Weighted Anderson clusters for the spin-(3/2, ½, ½) Heisenberg diamond chain

Each cell n ∈ ℤ has spins aₙ, bₙ and cₙ of lengths 3/2, ½ and ½ (ħ = 1), and

H = Σₙ [aₙ·bₙ + aₙ·cₙ + bₙ·aₙ₊₁ + cₙ·aₙ₊₁ + 0.5 bₙ·cₙ].

Bound the ground-state energy per cell, e, by sharing each coupling among its copies in a finite cluster, equally and then optimally.

Gaps come from the printed, rounded bounds.

If the translates of K add up to H, then e is at least K's lowest level. All bounds are verified and rounded outwards. On the consecutive sites a₁, b₁, c₁, a₂ (written a₁…a₂), equal shares give

K = a₁·b₁ + a₁·c₁ + b₁·a₂ + c₁·a₂ + (1/2) b₁·c₁.

For total spin 2, with a₁ + b₁ and a₁ + b₁ + c₁ of lengths (1, ½), (1, 3/2), (2, 3/2) or (2, 5/2), the matrix is [[−23/8, 5/4, √15/4, 0], [5/4, −13/16, −7√15/80, 3√35/20], [√15/4, −7√15/80, −51/80, 3√21/20], [0, 3√35/20, 3√21/20, 13/40]]. The sectors of K begin at −1.875 for total spin 0 (2 multiplets), −2.875 for 1 (4), −3.875 for 2 (4), −0.875 for 3 (3) and 3.125 for 4 (1). So e ≥ −3.875.

On a₁…a₃, equal shares give

K = (1/2) (a₁·b₁ + a₂·b₂ + a₁·c₁ + a₂·c₂ + b₁·a₂ + b₂·a₃ + c₁·a₂ + c₂·a₃) + (1/4) (b₁·c₁ + b₂·c₂).

The lowest sectors of K begin at −3.226 for total spin ½ (29 multiplets), −3.534 for 3/2 (46), −3.8114 for 5/2 (45) and −2.593 for 7/2 (32). So e ≥ −3.812.

The lowest multiplet has ⟨a₁·b₁⟩ = −1.03 and ⟨a₂·b₂⟩ = −0.94; ⟨a₁·c₁⟩ = −1.03 and ⟨a₂·c₂⟩ = −0.94; ⟨b₁·a₂⟩ = −0.94 and ⟨b₂·a₃⟩ = −1.03; ⟨c₁·a₂⟩ = −0.94 and ⟨c₂·a₃⟩ = −1.03. To first order, moving part of a positive coupling to a copy with a higher mean raises the level. Optimizing and rounding gives

K = 0.45 a₁·b₁ + 0.55 a₂·b₂ + 0.45 a₁·c₁ + 0.55 a₂·c₂ + 0.55 b₁·a₂ + 0.45 b₂·a₃ + 0.55 c₁·a₂ + 0.45 c₂·a₃ + 0.25 b₁·c₁ + 0.25 b₂·c₂.

The lowest sectors of K begin at −3.264 for total spin ½, −3.542 for 3/2, −3.80104 for 5/2 and −2.641 for 7/2. So e ≥ −3.802. This cluster's −3.801 in the table below uses the shares before rounding.

Matrix-product states of bond dimension χ give e ≤ −3.449 (χ = 2), −3.721 (χ = 4) and −3.736 (χ = 8 to 48). For 10 of the 19 clusters tried, picked by their results, the table has the lower bound with equal shares, that level's total spin, and the bound with optimized shares. A gap is the distance to −3.736 as a fraction of |e| ≈ 3.736.

cluster | spins | states | equal shares | total spin | gap | optimized | gap | time
a₁…a₂ | 4 | 64 | −3.875 | 2 | 3.7% | −3.875 | 3.7% | 0.01 s
a₁…b₂ | 5 | 128 | −3.971 | 3/2 | 6.3% | −3.875 | 3.7% | 0.03 s
a₁…c₂ | 6 | 256 | −4.003 | 1 | 7.1% | −3.875 | 3.7% | 0.04 s
a₁…a₃ | 7 | 1024 | −3.812 | 5/2 | 2.0% | −3.801 | 1.7% | 0.06 s
b₁…c₃ | 8 | 1024 | −4.197 | 0 | 12% | −3.87501 | 3.7% | 0.1 s
a₁…b₃ | 8 | 2048 | −3.877 | 2 | 3.8% | −3.801 | 1.7% | 0.2 s
c₁…a₄ | 8 | 2048 | −3.877 | 2 | 3.8% | −3.801 | 1.7% | 0.2 s
a₁…c₃ | 9 | 4096 | −3.904 | 3/2 | 4.5% | −3.800 | 1.7% | 0.3 s
a₁…a₄ | 10 | 16384 | −3.787 | 3 | 1.4% | −3.774 | 1.0% | 1 s
b₁…c₄ | 11 | 16384 | −4.014 | ½ | 7.4% | −3.800 | 1.7% | 6 s

So −3.774 ≤ e ≤ −3.736. The lower bound comes from the row a₁…a₄, whose shares are listed below. The cluster b₁…c₃, which cuts a₁·b₁, a₁·c₁ on the left and b₃·a₄, c₃·a₄ on the right, leaves an optimized gap of 0.13901, which is 2.1 times the 0.065 of a₁…b₃, which cuts b₀·a₁, c₀·a₁ on the left and a₃·c₃, b₃·a₄, b₃·c₃ on the right. On a₁…b₃ optimizing gains 0.076. With the rest kept equal, reweighting aₙ·bₙ, aₙ·cₙ, bₙ·aₙ₊₁ and cₙ·aₙ₊₁ alone recovers over 99.9% of the unrounded gain; bₙ·cₙ alone, under 0.1%.

On a₁…a₄, the rounded shares below, listed from left to right, prove e ≥ −3.774. At the optimum, some state of the lowest level gives all copies of a term one mean. The means are uncertified.

term | copies' means at equal shares | new shares | common mean at the optimum | trial state
aₙ·bₙ | −1.03, −0.97, −0.94 | 0.22, 0.48, 0.3 | −0.975 | −0.965
aₙ·cₙ | −1.03, −0.97, −0.94 | 0.22, 0.48, 0.3 | −0.975 | −0.965
bₙ·aₙ₊₁ | −0.94, −0.97, −1.03 | 0.3, 0.48, 0.22 | −0.975 | −0.965
cₙ·aₙ₊₁ | −0.94, −0.97, −1.03 | 0.3, 0.48, 0.22 | −0.975 | −0.965
bₙ·cₙ | 0.25, 0.25, 0.25 | 0.17, 0.16, 0.17 | 0.250 | 0.250

Periodic rings have the uncertified energies per cell −3.8750 for 2 cells (below [−3.774, −3.736]), −3.7737 for 3 (inside) and −3.7496 for 4 (inside).

With coupling J on bₙ·cₙ, the cluster a₁…a₃ has these rounded best shares. The upper bounds use χ ≤ 16.

J | equal-share bound | shares of aₙ·bₙ | aₙ·cₙ | bₙ·aₙ₊₁ | cₙ·aₙ₊₁ | bₙ·cₙ | e ≥ | e ≤
0.25 | −3.874 | 0.45, 0.55 | 0.45, 0.55 | 0.55, 0.45 | 0.55, 0.45 | 0.125, 0.125 | −3.864 | −3.799
0.75 | −3.749 | 0.45, 0.55 | 0.45, 0.55 | 0.55, 0.45 | 0.55, 0.45 | 0.375, 0.375 | −3.739 | −3.674
1 | −3.687 | 0.45, 0.55 | 0.45, 0.55 | 0.55, 0.45 | 0.55, 0.45 | 0.5, 0.5 | −3.677 | −3.611
1.5 | −3.562 | 0.45, 0.55 | 0.45, 0.55 | 0.55, 0.45 | 0.55, 0.45 | 0.75, 0.75 | −3.552 | −3.486